Anticommutation bounds for Ising bonds with mixed axes on an 8-site fragment of the face-centred cubic lattice

With Pauli matrices X, Y, Z on 8 sites, H is the sum of
3XᵢXⱼ on i–j = 1–3, 1–5, 2–4, 2–6, 3–7, 4–8, 5–6, 7–8
ZᵢZⱼ on i–j = 1–4, 1–6, 1–7, 4–6, 4–7, 6–7
Bound its lowest eigenvalue E₀.

Bounds, including those on the stars' eigenvalues, are rounded outwards (lower ones down, upper ones up). Percentages come from the printed bounds.

The 14 terms alone give E₀ ≥ −8×3 − 6×1 = −30. If strings P anticommute in pairs, (Σ cP)² = Σ c². Split H into such groups, and add up their minima:
  3X₁X₃ ≥ −3
  3X₁X₅ ≥ −3
  3X₂X₄ + Z₁Z₄ ≥ −√10
  3X₂X₆ + Z₄Z₆ ≥ −√10
  3X₃X₇ + Z₁Z₇ ≥ −√10
  3X₄X₈ + Z₄Z₇ ≥ −√10
  3X₅X₆ + Z₁Z₆ ≥ −√10
  3X₇X₈ + Z₆Z₇ ≥ −√10
So E₀ ≥ −2×3 − 6×√10 ≥ −24.974.

Halving some terms between two groups does better:
  3X₁X₃ + Z₁Z₇ ≥ −√10
  3X₁X₅ + 0.5Z₁Z₄ ≥ −√9.25
  3X₂X₄ + Z₄Z₇ ≥ −√10
  3X₂X₆ + Z₁Z₆ ≥ −√10
  3X₃X₇ + 0.5Z₆Z₇ ≥ −√9.25
  3X₄X₈ + 0.5Z₁Z₄ ≥ −√9.25
  3X₅X₆ + Z₄Z₆ ≥ −√10
  3X₇X₈ + 0.5Z₆Z₇ ≥ −√9.25
So E₀ ≥ −4×√10 − 4×√9.25 ≥ −24.815.

Or split H into stars, each with half of each of one site's bonds. Their lowest eigenvalues are at least −3.355 for {1,4,6,7} and −3 for {2,3,5,8}, so E₀ ≥ −25.42.

From above, take a stabilizer state with X₁X₃ = X₁X₅ = X₂X₄ = X₂X₆ = X₃X₇ = X₄X₈ = X₅X₆ = −1. Then X₇X₈ = X₁X₃·X₁X₅·X₂X₄·X₂X₆·X₃X₇·X₄X₈·X₅X₆ = −1. The other 6 terms average 0, as each anticommutes with one of these (Z₁Z₄ with X₁X₃, Z₁Z₆ with X₁X₃, Z₁Z₇ with X₁X₃, Z₄Z₆ with X₂X₄, Z₄Z₇ with X₂X₄, Z₆Z₇ with X₂X₆). So E₀ ≤ −8×3 = −24.

Diagonalization certifies −24.21361 ≤ E₀ ≤ −24.21360. Relative to that upper bound, the groups are 2.5% off, the stars 5.0% and the stabilizer state 0.88%. A moment bound minimizes ⟨H⟩ requiring only ⟨O†O⟩ ≥ 0, for O in the span of 1 and:
  the 24 single Paulis (10 moments after symmetry): E₀ ≥ −26.001, 7.4% off
  the 14 terms, knowing only which anticommute (Lovász): E₀ ≥ −24.739, 2.2% off
  the terms, with their true products (13 moments): E₀ ≥ −24.2147, 0.0045% off
  + all strings on a site or bond (45 moments): E₀ ≥ −24.21361, <0.001% off
  + products of touching terms (58 moments, 0.1 s): E₀ ≥ −24.21361, <0.001% off
  + products of any two terms (87 moments, 0.4 s): E₀ ≥ −24.21361, <0.001% off

Uncertified means of each type of term:
term | Lovász | last relaxation | a ground state
XX | −0.970 | −0.992 | −0.992
ZZ | −0.242 | −0.066 | −0.066